Testing a local energy checked on a grid for a linear potential in five dimensions

(a) A particle in five dimensions has H = −∇² + V with V = r/4 (ħ²/2m = 1). E₀ is its lowest energy. The ground state has no node, so work among radial states. Here ∇²ψ = ψ″ + 4ψ′/r, with weight r⁴. Let C be the least value of Hξ/ξ at r = 1/2, 1, 3/2 and 2, where ξ > 0 has −ξ′/ξ = 1. Prove or refute the claim E₀ ≥ C.
(b) A particle in five dimensions has H = −∇² + V with V = r/4 (ħ²/2m = 1). E₀ is its lowest energy with angular momentum ℓ = 1. Writing ψ = rYf(r), with Y a spherical harmonic, makes f a radial function in 7 dimensions, with ∇²f = f″ + 6f′/r and weight r⁶. Let C be the least value of Hξ/ξ at r = 1/2, 1, 3/2 and 2, where ξ > 0 stands for f and has −ξ′/ξ = 3/2. Prove or refute the claim E₀ ≥ C.
(c) A particle in five dimensions has H = −∇² + V with V = r/4 (ħ²/2m = 1). E₀ is its lowest energy with angular momentum ℓ = 2. Writing ψ = r²Yf(r), with Y a spherical harmonic, makes f a radial function in 9 dimensions, with ∇²f = f″ + 8f′/r and weight r⁸. Let C be the least value of Hξ/ξ at r = 1/2, 1, 3/2 and 2, where ξ > 0 stands for f and has −ξ′/ξ = 2. Prove or refute the claim E₀ ≥ C.

Bounds are rounded outwards (lower ones down, upper ones up). Gaps and percentages come from the rounded numbers as printed.

(a) The local energy is r/4 + 4/r − 1, with the values
  r = 1/2: 1/8 − 1 + 8 = 57/8
  r = 1: 1/4 − 1 + 4 = 13/4
  r = 3/2: 3/8 − 1 + 8/3 = 49/24
  r = 2: 1/2 − 1 + 2 = 3/2
so C = 3/2 = 1.5. But at r = 4 it is 1 − 1 + 1 = 1, which is lower, so Barta's inequality with ξ does not give C.

The state ψ = e^(−a²r²/2) has ⟨rⁿ⁺²⟩/⟨rⁿ⟩ = (n + 5)/(2a²) and ⟨r⟩ = 8/(3√π·a), and kinetic energy 5a²/2. So ⟨H⟩ = 5a²/2 + 2/(3√π·a), which has a minimum near a = 0.422, and a = 2/5 gives E₀ ≤ 2/5 + 5/(3√π) < 1.3404. That is less than C, so the claim is false.

A valid lower bound. For real W(r), integrating ‖ψ′ + Wψ‖² by parts gives H = A†A + U, with A = d/dr + W and U = V + div W − W², where div W = W′ + 4W/r (it is enough to treat ψ that vanish near r = 0). As A†A ≥ 0, E₀ ≥ inf U, and a number lies under U if the difference can be written with no negative term. With W = a, U = r/4 − a² + 4a/r, and inf U is largest near a = 0.630. For W = 1/2,
  div W = 2/r and W² = 1/4
  U = r/4 − 1/4 + 2/r
  r(U − 79/68) = r²/4 − 24r/17 + 2 = (1/4)(r − 48/17)² + 2/289 ≥ 0
so E₀ ≥ 79/68 > 1.1617.

So 1.1617 ≤ E₀ ≤ 1.3404, a gap of 13% of the zero-point energy. Numerically (uncertified) E₀ ≈ 1.33391. On the same scale the lower bound misses it by 13%, and the upper by 0.49%. C = 1.5 lies above the numerical E₀ by 12% of that scale.

(b) The local energy is r/4 + 9/r − 9/4, with the values
  r = 1/2: 1/8 − 9/4 + 18 = 127/8
  r = 1: 1/4 − 9/4 + 9 = 7
  r = 3/2: 3/8 − 9/4 + 6 = 33/8
  r = 2: 1/2 − 9/4 + 9/2 = 11/4
so C = 11/4 = 2.75. But at r = 5 it is 5/4 − 9/4 + 9/5 = 4/5, which is lower, so Barta's inequality with ξ does not give C.

The state f = e^(−a²r²/2) has ⟨rⁿ⁺²⟩/⟨rⁿ⟩ = (n + 7)/(2a²) and ⟨r⟩ = 16/(5√π·a), and kinetic energy 7a²/2. So ⟨H⟩ = 7a²/2 + 4/(5√π·a), which has a minimum near a = 0.401, and a = 2/5 gives E₀ ≤ 14/25 + 2/√π < 1.6884. That is less than C, so the claim is false.

A valid lower bound. For real W(r), integrating ‖f′ + Wf‖² by parts gives H = A†A + U, with A = d/dr + W and U = V + div W − W², where div W = W′ + 6W/r (it is enough to treat f that vanish near r = 0). With W = a, U = r/4 − a² + 6a/r, and inf U is largest near a = 0.721. For W = 2/3,
  div W = 4/r and W² = 4/9
  U = r/4 − 4/9 + 4/r
  r(U − 14/9) = r²/4 − 2r + 4 = (1/4)(r − 4)² ≥ 0
so E₀ ≥ 14/9 > 1.5555.

So 1.5555 ≤ E₀ ≤ 1.6884, a gap of 7.9% of the height above the bottom of the well. Numerically (uncertified) E₀ ≈ 1.68589. On the same scale the lower bound misses it by 7.7%, and the upper by 0.15%. C = 2.75 lies above the numerical E₀ by 63% of that scale.

(c) The local energy is r/4 + 16/r − 4, with the values
  r = 1/2: 1/8 − 4 + 32 = 225/8
  r = 1: 1/4 − 4 + 16 = 49/4
  r = 3/2: 3/8 − 4 + 32/3 = 169/24
  r = 2: 1/2 − 4 + 8 = 9/2
so C = 9/2 = 4.5. But at r = 22 it is 11/2 − 4 + 8/11 = 49/22, which is lower, so Barta's inequality with ξ does not give C.

The state f = e^(−a²r²/2) has ⟨rⁿ⁺²⟩/⟨rⁿ⟩ = (n + 9)/(2a²) and ⟨r⟩ = 128/(35√π·a), and kinetic energy 9a²/2. So ⟨H⟩ = 9a²/2 + 32/(35√π·a), which has a minimum near a = 0.386, and a = 2/5 gives E₀ ≤ 18/25 + 16/(7√π) < 2.010. That is less than C, so the claim is false.

A valid lower bound. For real W(r), integrating ‖f′ + Wf‖² by parts gives H = A†A + U, with A = d/dr + W and U = V + div W − W², where div W = W′ + 8W/r (it is enough to treat f that vanish near r = 0). With W = a, U = r/4 − a² + 8a/r, and inf U is largest near a = 0.794. For W = 3/4,
  div W = 6/r and W² = 9/16
  U = r/4 − 9/16 + 6/r
  r(U − 15/8) = r²/4 − 39r/16 + 6 = (1/4)(r − 39/8)² + 15/256 ≥ 0
so E₀ ≥ 15/8 = 1.875.

So 1.875 ≤ E₀ ≤ 2.010, a gap of 6.7% of the height above the bottom of the well. Numerically (uncertified) E₀ ≈ 2.0045. On the same scale the lower bound misses it by 6.5%, and the upper by 0.27%. C = 4.5 lies above the numerical E₀ by 124% of that scale.